Lowest level of a polyomino of 15 squares with free and repulsive walls

A B C · ·
· D E F G
· H I J K
L M N O ·

In the union of these 15 unit squares, a particle has the energy ∫|∇ψ|² + ∮αψ², so that ∂ψ/∂n + αψ = 0 on the boundary. Here α = 3 along the right of O; and α = 0 (free, or Neumann) on every other wall. Bound the lowest eigenvalue λ, in the continuum. Also bound s = ∫ψ² over the wall with α = 3, for the normalized ground state.

Bounds are rounded outwards (lower ones down, upper ones up). Gaps and the bounds on s come from the printed numbers.

A constant ψ gives λ ≤ (3×1)/15 = 1/5. Along a straight run of squares, the energy per unit probability is at least the lowest level of an interval with the same length and end coefficients.

direction | runs | length | α at the ends | level ≥
along x | ABC | 3 | 0, 0 | 0
along x | DEFG, HIJK | 4 | 0, 0 | 0
along x | LMNO | 4 | 0, 3 | 0.1314
along y | A, L | 1 | 0, 0 | 0
along y | BDHM, CEIN | 4 | 0, 0 | 0
along y | FJO | 3 | 0, 0 | 0
along y | GK | 2 | 0, 0 | 0

No square's two runs are cheaper than A's, so slicing gives only λ ≥ 0.

From above, try a piecewise bilinear ψ with these corner values:

18 18 17 16  ·  ·
18 17 16 15 13 12
 · 16 15 13 12 11
16 15 14 11  7 11
16 15 14 10  2  ·

Summed over A to O, ∫|∇ψ|² = (4 + 12 + 12 + 12 + 28 + 28 + 12 + 12 + 52 + 120 + 76 + 6 + 6 + 76 + 286)/6 = 371/3 and ∫ψ² = (11344 + 10410 + 9222 + 9222 + 7846 + 6334 + 5190 + 8106 + 6346 + 4218 + 3814 + 8652 + 7572 + 5440 + 2164)/36 = 26470/9. The integral of ψ² is 67/3 where α = 3. So λ ≤ 858/13235 ≤ 0.06483.

Hersch's method gives each shared edge its own number p, and adds p∫ψ² over that edge to the energy on one side and −p∫ψ² on the other, which changes nothing in total. Each square then separates into intervals with these Robin coefficients at their ends (α at walls), and λ is at least the lowest square's level. The table gives each interval's two coefficients and its ground state, with rounded constants and coordinates measured within the square, and adds up the exact levels, each rounded down.

square | x ends: ground state | y ends: ground state | level ≥
A | (0, 0.049): cos(0.220x) | (0, 0): 1 | 0.0482
B | (−0.049, 0.033): cosh(0.133(1−x) + 0.25) | (0.067, 0): cos(0.256(1−y)) | −0.0178 + 0.0655 = 0.0477
C | (−0.033, 0): cosh(0.183(1−x)) | (0.084, 0): cos(0.286(1−y)) | −0.0334 + 0.0816 = 0.0482
D | (0, 0.05): cos(0.222x) | (0.071, −0.067): sinh(0.0275y + 0.41) | 0.0491 − 0.0008 = 0.0483
E | (−0.05, 0.083): cos(0.169x + 0.29) | (0.113, −0.084): cos(0.139y − 0.68) | 0.0285 + 0.0193 = 0.0478
F | (−0.083, 0.031): cosh(0.236(1−x) + 0.13) | (0.108, 0): cos(0.323(1−y)) | −0.0556 + 0.1042 = 0.0486
G | (−0.031, 0): cosh(0.177(1−x)) | (0.082, 0): cos(0.283(1−y)) | −0.0314 + 0.0798 = 0.0484
H | (0, 0.095): cos(0.303x) | (0.03, −0.071): cosh(0.209y + 0.14) | 0.0920 − 0.0438 = 0.0482
I | (−0.095, 0.181): cos(0.259x + 0.35) | (0.106, −0.113): cosh(0.138y + 1.0) | 0.0668 − 0.0191 = 0.0477
J | (−0.181, −0.139): cosh(0.574(1−x) − 0.25) | (0.618, −0.108): cos(0.614y − 0.79) | −0.3293 + 0.3774 = 0.0481
K | (0.139, 0): cos(0.364(1−x)) | (0, −0.082): cosh(0.290y) | 0.1327 − 0.0843 = 0.0484
L | (0, 0.049): cos(0.220x) | (0, 0): 1 | 0.0482
M | (−0.049, 0.137): cos(0.281x + 0.17) | (0, −0.03): cosh(0.174y) | 0.0789 − 0.0304 = 0.0485
N | (−0.137, 0.355): cos(0.397x + 0.33) | (0, −0.106): cosh(0.331y) | 0.1577 − 0.1099 = 0.0478
O | (−0.355, 3): sin(0.904(1−x) + 0.29) | (0, −0.618): cosh(0.877y) | 0.8170 − 0.7689 = 0.0481

Hence λ ≥ 0.0477, set by B and I. Subdividing tightens this. Each row below uses the optimal p on its grid for the lower bound, and Rayleigh–Ritz with piecewise biquadratic functions for the upper one. Graded parts grow as 1:3:5:… from both ends.

parts per side | numbers p | functions | lower | upper | gap/upper | time
1 | 20 | 81 | 0.0482 | 0.0574 | 16% | 9 ms
2 equal | 100 | 281 | 0.0520 | 0.0562 | 7.5% | 20 ms
4 graded | 440 | 1041 | 0.0543 | 0.0556 | 2.3% | 50 ms
8 graded | 1840 | 4001 | 0.05508 | 0.05540 | 0.58% | 0.2 s
16 graded | 7520 | 15681 | 0.055296 | 0.055378 | 0.15% | 0.8 s

If α = 3 is changed to β, the old ground state shows that the new level is at most 0.055378 + (β − 3)s.

β | lower | upper | hence
1.5 | 0.043165 | 0.043240 | s ≤ 0.00815
2.7 | 0.05355 | 0.05369 | s ≤ 0.00610
3.3 | 0.05670 | 0.05687 | s ≥ 0.00440
4.5 | 0.06110 | 0.06130 | s ≥ 0.00381

The best biquadratic trial state has s = 0.00527.